Dicke model of 20 qubits

N = 20 qubits with Pauli matrices X, Y, Z couple to an untruncated mode through q = a + a† and y = ΣXᵢ/√N. In units of a's quantum,
H = a†a + 0.25ΣZᵢ + 0.6qy.
Enclose the ground energy E over all spin sectors, and ⟨q²⟩.

Bounds are rounded outwards (lower ones down, upper ones up), and product states' energies are rounded up. Gaps come from the printed numbers.

With |A|² = A†A, a†a = |a − a†|²/4 + q²/4 − 1/2, so the commuting coordinates x = (q, y) have the potential xᵀKx/4, with K = [1, 1.2; 1.2, 0]. The qubits' splitting is Δ = 0.5. If their total spin were an oscillator (Holstein–Primakoff), the squared frequencies would be the eigenvalues of diag(1, 0.5)(K + diag(0, 0.5)), so z² − 1.25z − 0.47 = 0 and z ≈ −0.303, 1.55. A negative root means that ⟨X⟩ = 0 is unstable at large N, so there is no estimate. A product state with ⟨X⟩ = 0.938, and each mode in its best Gaussian state, gives E ≤ −8.0680. Ritz's method on 1701 permutation-symmetric states about ⟨X⟩ = 0 gives E ≤ −8.0873, a gain of C ≈ 0.0193.

From below, subtract |A|²/4 for one operator A on each mode and each qubit, as if the ground state were a Gaussian in x.
For a: A = (a − a†) + 0.981q + 1.176y. Its commutator leaves (0.981 − 1)/2 = −0.0095.
For a qubit: A = −icY + 1.201(X − y/√20) + (0.192q + 0.24y)/√20. Its own X has the weight 1.201 + (0.24 − 1.201)/20 = 1.15295, so c = 0.5/1.15295 ≈ 0.43367 makes the commutator supply 0.25Z. In the sum over the group, Σ(X − y/√N)² = N − y² and its cross terms cancel, so the group costs 20(c² + 1.201²)/4 ≤ 8.1524.
Let W's rows be the linear forms in x that end each A. What is left of K is
K + diag(0, 1.201²) − WᵀW = [0.000775, 0.000264; 0.000264, 0.001825].
That is positive semidefinite, with the nonzero pivots 7.8e-4, 0.0017, so E ≥ −0.0095 − 8.1524 = −8.1619.

With more digits, and with parts of W left out:
restriction | lower bound | gap/C | time
no x in the mode's A (adiabatic) | −8.569 | 25 | 20 ms
W diagonal | −8.652 | 29 | 20 ms
no q in the qubits' A | −8.162 | 3.9 | 20 ms
no y in the mode's A | −8.559 | 24 | 20 ms
no restriction | −8.1517 | 3.3 | 20 ms

Re-optimized squares give H + 0.05q² ≥ −7.093 and H − 0.01q² ≥ −8.4239. Subtracting E ≤ −8.0873 and dividing shows 19.886 ≤ ⟨q²⟩ ≤ 33.66 in the ground state, where a's vacuum has 1.

With one thing changed, and C taken afresh in each row:
change | product state's ⟨X⟩ | its energy | oscillator estimate | E | gap/C
mode–qubit couplings × 0.25 | 0 | −5.0000000 | −5.0159124 | [−5.0158710, −5.0158630] | 5.0e-4
× 0.5 | 0 | −5.00000 | −5.08308 | [−5.08086, −5.08017] | 0.0086
× 0.75 | 0.787 | −5.593 | unstable | [−5.728, −5.647] | 1.5
× 1.5 | 0.988 | −16.5858 | unstable | [−16.6255, −16.5905] | 7.4
× 2 | 0.996 | −29.0168 | unstable | [−29.0399, −29.0186] | 12
each N × 4 | 0.938 | −32.272 | unstable | [−32.353, −32.290] | 3.5
each N × 20 | 0.938 | −161.361 | unstable | [−161.441, −161.379] | 3.4